The dipole moment μ_z of GaI from energy bounds alone

GaI has a bond of 2.62 Å, with z pointing from Ga to I. Ĥ is the Coulomb Hamiltonian of 10 electrons (46 more are frozen) in 8 orbitals: 10σ² 11σ² 6π⁴ 12σ² of Hartree–Fock (RHF) in def2-TZVP (whose core potential replaces a further 28 electrons, not counted in the labels), and the span of their 3 most occupied MP2 natural virtuals. Its rounded integrals define a finite-basis problem, not the continuum one. Energies are in mEh, with totals counted from E(RHF) = −2219.981 Eh. The Fock levels are 10σ −863, 11σ −494, 6π −361, 12σ −329, 7π 211 and 13σ 266. Percentages are uncertified weights of vectors in excitations i → a of the RHF determinant (only the largest are listed).

ψ is the lowest of 328 ¹A₁ states (in C₂v), and A is the dipole moment μ_z, Σqz over all charges q, about the centre of nuclear charge (in D). Operators are projected on these states. Enclose ⟨A⟩ in ψ from the concavity of the lowest energy of Ĥ + λA, using a sharp floor under the second level and these trial states, found anew at each λ in fixed orbitals: configuration interaction truncated by excitation rank. Bounds are rounded outwards. Widths are taken from the printed bounds; other table entries, intermediate steps and diagnostics use unrounded values.

As exceptions, the worked example's bounds on ⟨A⟩, its δ, each λ* and ratios quoted in the text come from the printed numbers. The Ritz bound U is rounded up, and Temple's L down.

Shell by shell, RHF gives 8.610 (frozen electrons) − 2×3.875 (10σ) + 2×2.434 (11σ) − 4×4.007 (6π) + 2×3.686 (12σ) ≈ −2.93. A's spectrum lies between A₋ = −31 and A₊ = 41.1. With ψ as a trial state, the lowest ¹A₁ level of Ĥ + λ(A + 2.9) obeys E₀(λ) ≤ E₀(0) + λ(⟨A⟩ + 2.9). So ⟨A⟩ is enclosed by a Ritz bound U ≥ E₀(0) and Temple's L = E − σ²/(β − E) ≤ E₀(±λ), where E and σ are a trial state's mean energy and spread. β is the second level (at λ = 0, 96% 6π → 7π) rounded down, and is proved by an untimed Cholesky factorization after lifting the lowest state. λ is in mEh per D.

CISDT (127 functions) has U = −36.05. At λ = 5, L = −38.168 − 34.880²/(298 + 38.168) ≈ −41.79, so ⟨A⟩ ≥ −2.9 + (−41.79 + 36.05)/5 ≈ −4.1. At λ = −5, L = −41.487 − 44.975²/(266 + 41.487) ≈ −48.07, so ⟨A⟩ ≤ −2.9 + (−36.05 + 48.07)/5 ≈ −0.4.
λ | E | σ | β | L | ⟨A⟩
−20 | −101.27 | 42.1 | 169 | −107.84 | ≤ 0.7
−10 | −54.27 | 46.7 | 240 | −61.69 | ≤ −0.3
−5 | −41.49 | 45.0 | 266 | −48.07 | ≤ −0.4
−2 | −37.33 | 42.7 | 279 | −43.10 | ≤ 0.7
−1 | −36.54 | 41.7 | 282 | −42.02 | ≤ 3.1
0 | −36.05 | 40.7 | 286 | −41.21 | –
1 | −35.86 | 39.6 | 289 | −40.71 | ≥ −7.6
2 | −35.98 | 38.5 | 291 | −40.52 | ≥ −5.2
5 | −38.17 | 34.9 | 298 | −41.79 | ≥ −4.1
10 | −48.08 | 29.2 | 301 | −50.52 | ≥ −4.4
20 | −92.39 | 28.1 | 258 | −94.66 | ≥ −5.9

Summed over excited states, the uncertified curvature −E₀″(0) is χ = 2×7.14²/455 (47% 12σ → 13σ) + 2×4.38²/570 (61% 11σ → 13σ) + … ≈ 0.300. If the uncertainty δ = U − L(0) = 5.16 and χ stayed constant, ±λ would give a width of 2δ/λ + χλ, which is least, 3.5, at λ* = √(10.32/0.300) ≈ 5.9. Of the actual 3.7, rounding aside, about 48% comes from the errors of L, 42% from curvature and the rest from the error of U. Upper bounds E cannot replace L: doing so at λ = ±0.2 would claim [−2.591, −2.531], and miss the true −2.515.

For each trial space, trying round λ in a range set by λ*, the excitation gap and A's spread, and with the width in units of 0.413, the distance from RHF's −2.928 to the uncertified true −2.515:
trial | dimension | ms each | δ | λ* | best λ tried | lower | upper | width
RHF | 1 | <0.1 | 140 | 31 | 20, −10 | −19 | 19 | 92
CISD | 44 | 0.2 | 9.9 | 8.1 | 10, −5 | −5.7 | 0.1 | 14
CISDT | 127 | 0.6 | 5.2 | 5.9 | ±5 | −4.1 | −0.4 | 9.0
CISDTQ | 251 | 2 | 0.36 | 1.5 | ±2 | −3.02 | −2.05 | 2.3
CISDTQ5 | 309 | 4 | 0.022 | 0.38 | ±0.5 | −2.64 | −2.39 | 0.61

From CISDT to CISDTQ5, δ shrinks 240-fold and the width 15-fold. The RHF value, −2.928, is first excluded by CISDTQ5, and that proves that correlation in this space raises ⟨A⟩ by 0.28 to 0.54 D. ⟨A⟩ is negative, as CISDT is the first to prove, so that the I end is the negative one. Of the uncertified shift, 0.413, changes of occupation (chiefly 11σ −0.019, 6π −0.033, 12σ −0.018, 7π +0.043 and 13σ +0.028) supply 0.072. The other 0.341 is off-diagonal, A_pq times the density matrix, with its largest terms from 6π–7π (4×3.21×0.0175 ≈ 0.22), 11σ–12σ (2×6.60×0.0115 ≈ 0.15) and 12σ–13σ (2×5.33×(−0.00551) ≈ −0.059).

Varying Ga–I, with new orbitals but λ kept near its best value above, CISDTQ5 gives:
Ga–I | RHF value | β − U | δ | λ | lower | upper
2.30 Å | −0.45 | 324 | 0.029 | ±0.5 | −0.26 | −0.01
2.62 Å | −2.93 | 323 | 0.022 | ±0.5 | −2.64 | −2.39
3.10 Å | −6.67 | 309 | 0.017 | ±0.2 | −6.23 | −5.97
3.50 Å | −9.64 | 274 | 0.021 | ±0.2 | −9.09 | −8.78
4.20 Å | −14.54 | 225 | 0.030 | ±0.5 | −13.84 | −13.43

So ⟨A⟩ falls at each step from 2.30 Å to 4.20 Å.